Coupled CH₃ and CD₃ tops in isopropyl isocyanate

In isopropyl isocyanate (SMILES CC(C)N=C=O), with the dihedral H–C–N–C near 0°, top 1 is a CH₃ on C and top 2 a CD₃ on C. Let φᵢ be top i's angle from the potential's minimum, right-handed about the bond that points out to it. With pᵢ = −i∂/∂φᵢ, yᵢ = 1 − cos 3φᵢ and sᵢ = sin 3φᵢ, the model on the torus is, in cm⁻¹,

H = 5.35p₁² + 2.74p₂² + 0.04p₁p₂ + 644y₁ + 678y₂ + 93y₁y₂ − 109s₁s₂.

The potential was fitted to MP2/def2-TZVP energies of relaxed structures (rms error 20 cm⁻¹), and the kinetic terms come from the moments of inertia; the rounded numbers define H. Each pᵢ is conserved modulo 3. Let E(σ₁,σ₂) be the lowest level with pᵢ ≡ σᵢ, and bound E(0,0), E(1,0), E(0,1), E(1,1) and E(1,−1) well enough to order them. All claims are about this model, not about experiment.

Bounds, including derived ones and the separated tops' levels, are rounded outwards (lower ones down, upper ones up), unless marked ≈. The percentage comes from the printed numbers.

First separate the tops, using 0.04p₁p₂ ≥ −0.02(p₁² + p₂²), 93y₁y₂ ≥ 0 and −109s₁s₂ ≥ −54.5(s₁² + s₂²). Then H ≥ h₁ + h₂, with h₁ = 5.33p₁² + 644y₁ − 54.5s₁² and h₂ = 2.72p₂² + 678y₂ − 54.5s₂². Plane waves with a bounded tail give their two lowest levels from below: h₁ has 111.877 and 332.307 for σ = 0, and 111.877 and 332.307 for σ = ±1; h₂ has 82.723 and 246.533 for σ = 0, and 82.723 and 246.533 for σ = ±1. The sum of the two tops' lowest levels bounds a sector's lowest level. The smaller sum with one top excited, β, bounds its next level.

In every sector the separable bound is 194.6, and β = 358.41.

Against the upper bound E(0,0) ≤ 211.284135 found below, this is 16.7 too low (7.9% of E(0,0), in 400 ms), whereas the product state closest to the last Ritz vector below gives E(0,0) ≤ 211.90, 0.62 higher. Switching on one coupling at a time (uncertified), 0.04p₁p₂ moves the level by −0.00069 and leaves a slack of 0.54; 93y₁y₂ moves the level by 0.60 and leaves a slack of 0.60; −109s₁s₂ moves the level by −0.58 and leaves a slack of 16.

In waves with pᵢ = σᵢ + 3kᵢ, the diagonal is the kinetic energy plus 1415, and the elements for a step in (p₁, p₂) are −368.5 for ±(3, 0), −385.5 for ±(0, 3), 50.5 for ±(3, 3) and −4 for ±(3, −3). Keep |kᵢ| ≤ M. The Ritz vector's mean and variance, evaluated exactly, go into Temple's inequality with β. In the table it first beats the separable bound at M = 4, where it is 212.026 − 787.45/(358.41 − 212.026) ≈ 206.65 for E(0,0). Differences between sectors are taken before the levels' bounds are rounded.

M | E(0,0) | E(1,0) − E(0,0) | E(0,1) − E(0,0) | E(1,1) − E(1,−1) | time
1 | no bound | no bound | no bound | no bound | 10 ms
2 | [−10, 255] | [−276, 268] | [−271, 267] | [−286, 286] | 20 ms
3 | [178, 219] | [−43, 41] | [−42, 41] | [−46, 46] | 30 ms
4 | [206.6, 212.1] | [−6, 6] | [−7, 6] | [−7, 7] | 50 ms
5 | [210.84, 211.34] | [−0.6, 0.5] | [−0.7, 0.6] | [−0.7, 0.7] | 80 ms
6 | [211.257, 211.287] | [−0.030, 0.030] | [−0.043, 0.031] | [−0.045, 0.045] | 100 ms
7 | [211.2830, 211.2843] | [−0.0012, 0.0012] | [−0.0019, 0.0012] | [−0.0020, 0.0020] | 100 ms
8 | [211.284106, 211.284137] | [−2.8×10⁻⁵, 3.3×10⁻⁵] | [−5.5×10⁻⁵, 3.2×10⁻⁵] | [−6×10⁻⁵, 6×10⁻⁵] | 200 ms
9 | [211.284134, 211.284135] | [1.9×10⁻⁶, 3.1×10⁻⁶] | [−1.1×10⁻⁶, 0.6×10⁻⁶] | [−1.2×10⁻⁶, 1.2×10⁻⁶] | 300 ms
10 | [211.284134, 211.284135] | [2.491×10⁻⁶, 2.506×10⁻⁶] | [−1.6×10⁻⁸, 0.8×10⁻⁸] | [−1.7×10⁻⁸, 1.7×10⁻⁸] | 400 ms
11 | [211.284134, 211.284135] | [2.4987×10⁻⁶, 2.4990×10⁻⁶] | [1.0×10⁻¹⁰, 3.4×10⁻¹⁰] | [−1.7×10⁻¹⁰, 1.7×10⁻¹⁰] | 500 ms
12 | [211.284134, 211.284135] | [2.4988×10⁻⁶, 2.4989×10⁻⁶] | [2.658×10⁻¹⁰, 2.676×10⁻¹⁰] | [−1.3×10⁻¹², 1.3×10⁻¹²] | 700 ms
13 | [211.284134, 211.284135] | [2.4988×10⁻⁶, 2.4989×10⁻⁶] | [2.6707×10⁻¹⁰, 2.6709×10⁻¹⁰] | [−8×10⁻¹⁵, 8×10⁻¹⁵] | 800 ms

The sign of E(1,0) − E(0,0) is fixed at M = 9, the sign of E(0,1) − E(0,0) is fixed at M = 11 and the sign of E(1,1) − E(1,−1) stays open. The splitting E(1,0) − E(0,0) is 74.912 to 74.916 kHz. For independent tops the splittings would add; here the mean of E(1,±1) departs from that by an amount in [−10×10⁻¹⁵, 10×10⁻¹⁵].

Gaps and ratios use the printed bounds unless stated. Intermediate decimals and uncertified values are each rounded from full precision. The conclusions use the row M = 13.